Free energy of a spin-1/2 Heisenberg cluster on a bipyramid over a 5-gon

Quantum spins a, b, c, d, e, f, g of size 1/2 have H = ΣJ S·S′ = a·b + a·c + a·d + a·e + a·f + b·g + c·g + d·g + e·g + f·g − 2 (b·c + b·f + c·d + d·e + e·f). With ħ and Boltzmann's constant 1, bound F = −T ln Z at T = 2.

Bounds are rounded outwards (lower ones down, upper ones up), and the gaps between them come from the printed numbers.

There are 2⁷ = 128 states. With X = S(S + 1) = 3/4, the means mₙ of Hⁿ over them are m₁ = 0, m₂ = ΣJ²XX′/3 = (10×(3/4)² + 5×4×(3/4)²)/3 = 45/8 and, with ten triangles, m₃ = (2/3)ΣΠ(JX) − ΣJ³XX′/6 = (2/3)(−10×27/32) − (−135/8)/6 = −45/16. Exact integer traces give the next ones as 2865/32, −10845/64, 271905/128, −1889055/256.

Adding angular momenta, a·(b + c + d + e + f) ≥ −7/4, −2 c·(b + d) ≥ −1, −2 f·(b + e) ≥ −1, g·(b + c + d + e + f) ≥ −7/4 and −2 d·e ≥ −1/2, so H ≥ −6. Likewise a·(b + c + d + e + f) ≤ 5/4, −2 c·(b + d) ≤ 2, −2 f·(b + e) ≤ 2, g·(b + c + d + e + f) ≤ 5/4 and −2 d·e ≤ 3/2, so H ≤ 8.

Z/128 is the mean over the spectrum of φ(x) = exp(−(1/2)x), whose derivatives alternate in sign. A Gauss, Radau or Lobatto rule replaces the spectrum by a few weighted nodes with the same first K moments. It fixes none, one or both of those two ends as nodes, and the others are the roots of an orthogonal polynomial. By Hermite's remainder it overestimates Z if it has a node at −6, and otherwise underestimates it.
K = 2: Radau gives (5/37) φ(−6) + (32/37) φ(15/16) ≈ 2.714 + 0.541, so F ≥ −12.065.
   Radau gives (512/557) φ(−45/64) + (45/557) φ(8) ≈ 1.30646 + 0.00148, so F ≤ −10.240.
K = 3: Lobatto gives 0.09340 φ(−6) + 0.8727 φ(75/226) + 0.03385 φ(8) ≈ 1.876 + 0.739 + 0.001, so F ≥ −11.628.
   Gauss, from the roots of 8x² + 4x − 45, gives 0.4476 φ((−1 − √91)/4) + 0.5524 φ((−1 + √91)/4) ≈ 1.671 + 0.190, so F ≤ −10.946.
K = 4: Radau, from the roots of 438x² − 745x − 1560, gives 0.0483858 φ(−6) + 0.601167 φ(−1.2195) + 0.350447 φ(2.9205) ≈ 0.972 + 1.106 + 0.081, so F ≥ −11.244.
   Radau, from the roots of 2994x² + 5353x − 14130, gives 0.3269 φ(−3.243) + 0.6608 φ(1.455) + 0.01231 φ(8) ≈ 1.654 + 0.319 + 0.0002, so F ≤ −11.063.
K = 5: Lobatto, from the roots of 20512x² − 18742x − 78415, gives 0.04243 φ(−6) + 0.5297 φ(−1.551) + 0.4240 φ(2.465) + 0.003865 φ(8) ≈ 0.852 + 1.150 + 0.124 + 7×10⁻⁵, so F ≥ −11.213.
   Gauss, from the roots of 1446x³ + 2787x² − 21622x − 11610, gives 0.11575 φ(−4.7299) + 0.62284 φ(−0.51213) + 0.2614 φ(3.315) ≈ 1.2320 + 0.8046 + 0.0498, so F ≤ −11.174.
K = 6: Radau, from the roots of x³ − 1.667x² − 8.840x + 4.772, gives 0.033988 φ(−6) + 0.2808 φ(−2.544) + 0.50644 φ(0.5062) + 0.17873 φ(3.705) ≈ 0.683 + 1.002 + 0.393 + 0.028, so F ≥ −11.194.
   Radau, from the roots of x³ + 2.97464x² − 13.0806x − 12.9715, gives 0.089143 φ(−5.0547) + 0.5876 φ(−0.8699) + 0.3216 φ(2.950) + 0.001622 φ(8) ≈ 1.1161 + 0.9078 + 0.0736 + 3×10⁻⁵, so F ≤ −11.185.

Twenty traces took <0.01 s. Gaps are relative to −T ln 128 − F, which is 1.49 at the last row's midpoint.
K | F ≥ | F ≤ | gap
6 | −11.1939 | −11.1855 | 0.56%
7 | −11.19297 | −11.19209 | 0.059%
8 | −11.19261 | −11.19244 | 0.011%
9 | −11.1925888 | −11.1925788 | 0.00067%
10 | −11.1925842 | −11.1925826 | 0.00011%
11 | −11.192584034 | −11.192583986 | 3.2×10⁻⁶%
For the lower bound at K = 6, the bond-by-bond floor −10 gives −11.2095.

The susceptibility has χT = tr M²e^(−H/T)/Z, with M = ΣSᶻ. The same rules bound that trace, on the spectrum weighted by M², and it is divided by the opposite bound on Z. The mean of M² over all states is ΣX/3 = 7/4, that of M²H is (2/9)ΣJXX′ = 0, and higher powers of H give 265/32, −375/64, 15405/128, −63715/256. With K = 12:
T | F ≥ | F ≤ | χT ≥ | χT ≤
8 | −39.175 | −39.174 | 1.738 | 1.739
4 | −20.138 | −20.137 | 1.705 | 1.706
2 | −11.193 | −11.192 | 1.600 | 1.601
1 | −7.702 | −7.701 | 1.386 | 1.387
1/2 | −6.704 | −6.703 | 1.259 | 1.261